Rydberg blockade on a king's graph with vacancies (18 atoms), at detuning Δ = 1

18 atoms sit on a square grid of spacing 1 (dots are empty):
  .  1  2  3  4
  5  6  7  .  8
  9 10 11 12 13
 14 15 16 17 18
A radius of 1.6 blockades 44 pairs. No such pair may be doubly excited. In units of half the Rabi frequency, H = −Σ σˣᵢ − Δk on the allowed configurations, where k counts excited atoms and Δ = 1. Bound the lowest energy E₀.

Bounds, including those on Hψ/ψ, ⟨k⟩ and the cliques' levels, are rounded outwards (lower ones down, upper ones up). Widths come from the printed bounds.

Keeping the blockade only inside the cliques {1,2,6,7}, {3,4,8}, {5}, {9,10,14,15}, {11,16}, {12,13,17,18} enlarges the space, which can only lower the energy. Each clique is then a superatom whose drive grows as √size, with lowest level −(1 + √(1 + 4×4))/2 > −2.562, −(1 + √(1 + 4×3))/2 > −2.303, −(1 + √(1 + 4×2))/2 = −2 and −(1 + √(1 + 4×1))/2 > −1.619, so E₀ ≥ −3×2.562 − 2.303 − 2 − 1.619 = −13.608.

Off-diagonal elements are ≤ 0, so E₀ ≥ min Hψ/ψ for any ψ > 0 (Barta). The N(k) configurations with k excitations leave at most F(k) atoms free to be excited. Take ψ = 0.77ᵏ. Then Hψ/ψ (last column) is lowest for an excited set that leaves the most free:
k | N | such a set | its free atoms | F | −k/0.77 − k − 0.77F ≥
0 | 1 | {} | {1…18} | 18 | −13.86
1 | 18 | {4} | {1,2,5,6,7,9…18} | 15 | −13.85
2 | 109 | {2,4} | {5,9…18} | 11 | −13.07
3 | 274 | {2,4,5} | {11…18} | 8 | −13.06
4 | 280 | {2,4,5,14} | {11,12,13,16,17,18} | 6 | −13.82
5 | 96 | {2,4,5,11,14} | {13,18} | 2 | −13.04
6 | 9 | {2,4,5,11,13,14} | {} | 0 | −13.8
So this ψ gives E₀ ≥ −13.86. From above, ψ = 0.75ᵏ weights the rows by N×0.5625ᵏ ≈ 1, 10.1, 34.5, 48.8, 28.0, 5.41, 0.285. The unrounded weights give ⟨k⟩ ≥ 2.859, so E₀ ≤ −(1 + 2/0.75)⟨k⟩ ≤ −10.48.

Now let ψ be any function of k. Barta gives E₀ ≥ −13.36 if every ratio r(k) = ψ(k+1)/ψ(k) has F(k)r(k) ≤ 13.36 − k − k/r(k−1). Rounding each down:
  r(0) = 13.36/18 → 0.742
  r(1) = (13.36 − 1 − 1/0.742)/15 → 0.734
  r(2) = (13.36 − 2 − 2/0.734)/11 → 0.785
  r(3) = (13.36 − 3 − 3/0.785)/8 → 0.817
  r(4) = (13.36 − 4 − 4/0.817)/6 → 0.744
  r(5) = (13.36 − 5 − 5/0.744)/2 → 0.819
and finally 13.36 − 6 − 6/0.819 ≈ 0.034 ≥ 0. This is a tridiagonal eigenproblem with squared off-diagonals (k+1)F(k) = 18, 30, 33, 32, 30, 12. Rayleigh's upper bound replaces F(k) by its mean (k+1)N(k+1)/N(k), giving 18, 2²×109/18 ≈ 24.2, 3²×274/109 ≈ 22.6, 4²×280/274 ≈ 16.4, 5²×96/280 ≈ 8.57, 6²×9/96 ≈ 3.38.

Barta's and Rayleigh's bounds, each optimized separately, with parameters counted after symmetry and widths relative to the 5.227 that driving provably gains below −6:
  ψ(k), from the two tridiagonal eigenvalues (6 parameters): [−13.3573, −10.5569], 54%
  a factor per excited atom (18 parameters, 0.1 s): [−12.6315, −11.1774], 28%
  × a function of k (23 parameters, 0.1 s): [−12.1553, −11.1883], 19%
  × a factor per free atom (38 parameters, 0.4 s): [−11.4530, −11.2224], 4.4%
  × pair factors at distance 2 in the blockade graph (82 parameters, 1 s): [−11.3750, −11.2242], 2.9%
  eigenvector (all 787 configurations): [−11.2271, −11.2270]

Eigenvectors also give E₀ ≥ −10.3677 at Δ = 0.75 and −12.1813 at 1.25. By concavity in Δ, the ground state's ⟨k⟩ lies between 4(11.227 − 10.3677) = 3.4372 and 4(12.1813 − 11.227) = 3.8172.